Beyond T2 with three-electron density matrices: the nitrosonium ion (NO⁺) at 1.8 Å, (10e, 8o)

The bond is stretched from 1.06 to 1.8 Å. H is the Coulomb Hamiltonian of 10 electrons in the 8 natural orbitals of a ¹A₁ CASSCF/cc-pVDZ solution, with 2 inner orbitals (2 a₁) kept full. This finite model is defined by its integrals in double precision, and its lower bounds say nothing about the continuum.

Orbitals (C2v labels; main atomic weights):
1 (a₁): O 2sσ
2 (a₁): N 2sσ
3 (a₁): σ; O 2p 63%, N 2p 34%
4 (b₁), 5 (b₂): π; O 2p 61%, N 2p 39%
6 (b₁), 7 (b₂): π*; N 2p 60%, O 2p 39%
8 (a₁): σ*; N 2p 64%, O 2p 31%

The determinant Φ with occupations |22222000⟩ lies at −128.3332 hartree. E is H's lowest singlet eigenvalue, in millihartree (mEh) from there, and −E will be called the correlation energy. How much of the gap that the two-electron conditions leave do the four three-electron conditions close, and which of them matter?

Energy bounds are rounded outwards (lower ones down, upper ones up). The gaps and percentages that follow come from the printed numbers, except the last sentence's shares, which are rounded to add up to 100%.

⟨H⟩ is linear in the one- and two-electron density matrices (the moments), so its minimum under conditions that every state obeys is a lower bound, here certified in interval arithmetic. The minimizing moments are called the optimum. With annihilators a, occupations n = a†a and their total N, ⟨B†B⟩ ≥ 0 for any linear combination B of monomials aa (D), a†a† (Q) or a†a (G). For aaa (T1) or a†aa (T2), the three-electron terms cancel in ⟨B†B + BB†⟩ ≥ 0. The moments are spin-invariant, and obey the sum rules ⟨X(N − 10)⟩ = ⟨XS_z⟩ = 0 for X = 1 or a†a.

Full CI (328 ¹A₁ functions) gives a state Ψ with the leading weights |22222000⟩ 0.506, |22220020⟩ 0.106, |22202200⟩ 0.106, |22211110⟩ 0.105, |22200220⟩ 0.031, |22112101⟩ 0.029. With such a weight, Φ may lie well above the Hartree–Fock determinant, which would make relative gaps look smaller. Ψ proves E ≤ −487.78 and is numerically exact, so a lower bound's gap to that is its own slack. With two-electron moments alone:
conditions | E ≥ | gap | gap over −E | seconds
DQG | −526.1 | 38.32 | 7.9% | 0.3
DQG+T1 | −520.3 | 32.52 | 6.7% | 0.5
DQG+T1+T2 | −502.33 | 14.55 | 3.0% | 3.1

T1 and T2 each ask only that a sum of two squares be positive. With three-electron moments as further unknowns, each square can be held positive alone: ⟨B†B⟩ ≥ 0 for B of type aaa (D3) and a†a†a† (Q3), which add up to T1, and a†aa (E3) and a†a†a (F3), which add up to T2. The sum rules, now also with X = a†a†aa, tie the 120 electron triples to the 45 pairs. The unknowns grow from 352 to 4,488, and the new conditions are matrices of these sizes, by spatial symmetry.
operators | a₁ | a₂ | b₁ | b₂
D3, Q3, spin 1/2 | 52 | 32 | 42 | 42
D3, Q3, spin 3/2 | 12 | 16 | 14 | 14
E3, F3, spin 1/2 | 160 | 96 | 128 | 128
E3, F3, spin 3/2 | 64 | 48 | 56 | 56

Each line below adds some of them to DQG+T1+T2. An eigenvalue is the least value of a condition's mean square over B with coefficients of norm 1, and the last column has those below −10⁻⁵ of the conditions left out, at the optimum found. That optimum is uncertified. Its three-electron moments do not enter ⟨H⟩ and need not be unique, so one violated inequality can sometimes be mended at no cost, even where the whole condition cannot.
added | E ≥ | gap over −E | share of the DQG+T1+T2 gap closed | seconds | eigenvalues
D3 and Q3 | −502.28 | 3.0% | 0.3% | 85 | E3 −0.063, F3 −0.064
E3 | −497.16 | 1.9% | 36% | 69 | Q3 −0.0044, F3 −0.0079
F3 | −494.22 | 1.3% | 56% | 74 | D3 −0.0011, Q3 −0.00030, E3 −0.0033
E3 and F3 | −493.58 | 1.2% | 60% | 80 | Q3 −0.00028
all four | −493.53 | 1.2% | 60% | 84 | –

With D3 and Q3, the optimum violates F3, for example on orbitals 3 [σ], 4, 5 [π], 7 [π*] and 8 [σ*]. Take B₁ = a†₄↑a†₇↑a₃↓ and B₂ = a†₄↑a†₅↑a₈↓.
rounded mean of | Ψ | optimum
B₁†B₁ = n₃↓(1−n₄↑)(1−n₇↑) = n₃↓ − n₃↓n₄↑ − n₃↓n₇↑ + n₃↓n₄↑n₇↑ | 0.1285 | 0.1179
B₂†B₂ = (1−n₄↑)(1−n₅↑)n₈↓ | 0.0136 | 0.0003
B₁†B₂ = (1−n₄↑)a†₃↓a†₅↑a₈↓a₇↑ | −0.0314 | −0.0180
In the last column the cross term's size exceeds the Cauchy–Schwarz limit √(0.1179×0.0003) = 0.0059. For B = B₁ + 5B₂, ⟨B†B⟩ = 0.1179 + 25×0.0003 − 10×0.0180 = −0.0546, against 0.1545 in Ψ. T2 lets this pass, because the optimum's ⟨BB†⟩ is about 12, which makes up for it. Imposing this 2×2 block alone gains next to nothing.

With E3, the optimum violates F3, for example on orbitals 2 [N 2sσ], 4, 5 [π] and 6, 7 [π*]. Take B₁ = a†₂↑a†₇↑a₄↑, B₂ = a†₂↑a†₇↓a₄↓, B₃ = a†₂↑a†₅↓a₆↓ and B₄ = a†₂↑a†₅↑a₆↑.
rounded mean of | Ψ | optimum
B₁†B₁ = (1−n₂↑)n₄↑(1−n₇↑) = n₄↑ − n₂↑n₄↑ − n₄↑n₇↑ + n₂↑n₄↑n₇↑ | 0.0031 | 0.0040
B₂†B₂ = (1−n₂↑)n₄↓(1−n₇↓) | 0.0030 | 0.0037
B₃†B₃ = (1−n₂↑)(1−n₅↓)n₆↓ | 0.0010 | 0.0018
B₄†B₄ = (1−n₂↑)(1−n₅↑)n₆↑ | 0.0009 | 0.0016
B₁†B₂ = −(1−n₂↑)a†₄↑a†₇↓a₇↑a₄↓ | 0.0001 | 0.0001
B₁†B₃ = −(1−n₂↑)a†₄↑a†₅↓a₇↑a₆↓ | 0.0005 | 0.0020
B₁†B₄ = −(1−n₂↑)a†₄↑a†₅↑a₇↑a₆↑ | 0.0001 | 0.0019
B₂†B₃ = −(1−n₂↑)a†₄↓a†₅↓a₇↓a₆↓ | 0.0001 | 0.0022
B₂†B₄ = −(1−n₂↑)a†₄↓a†₅↑a₇↓a₆↑ | 0.0005 | 0.0020
B₃†B₄ = −(1−n₂↑)a†₅↑a†₆↓a₆↑a₅↓ | 0.0001 | 0.0001
For B = B₁ + B₂ − B₃ − B₄, the last column gives ⟨B†B⟩ = 0.0040 + 0.0037 + 0.0018 + 0.0016 + 2×0.0001 − 2×0.0020 − 2×0.0019 − 2×0.0022 − 2×0.0020 + 2×0.0001 = −0.0047, against 0.0060 in Ψ. T2 lets this pass, because the optimum's ⟨BB†⟩ is about 0.72, which makes up for it. Imposing this 4×4 block alone gains next to nothing.

The optima can be compared with Ψ. In this selection, n with no arrow counts both spins, and S is an orbital's spin.
rounded mean of | Ψ | all four | DQG+T1+T2 | DQG
n₁ | 1.998 | 1.998 | 1.998 | 1.997
n₂ | 1.986 | 1.984 | 1.983 | 1.972
n₃ | 1.819 | 1.779 | 1.756 | 1.781
n₄, n₅ | 1.514 | 1.527 | 1.518 | 1.494
n₆, n₇ | 0.491 | 0.480 | 0.489 | 0.518
n₈ | 0.188 | 0.227 | 0.249 | 0.227
a†₆↑a†₆↓a₄↓a₄↑ | −0.325 | −0.312 | −0.303 | −0.309
a†₈↑a†₈↓a₃↓a₃↑ | −0.192 | −0.206 | −0.215 | −0.225
a†₈↑a†₈↓a₂↓a₂↑ | −0.045 | −0.042 | −0.040 | −0.070
S₄·S₅ | −0.077 | −0.073 | −0.072 | −0.104
S₄·S₇ | −0.029 | −0.023 | −0.028 | −0.063

So −493.53 ≤ E ≤ −487.78. The three-electron conditions divide the gap by about 14.55/5.75 = 2.5, for 27 times the run time. What is left is the sum of the certificate's squares in Ψ. In the one found, before rounding, F3 holds 67%, E3 holds 31% and the others 2%.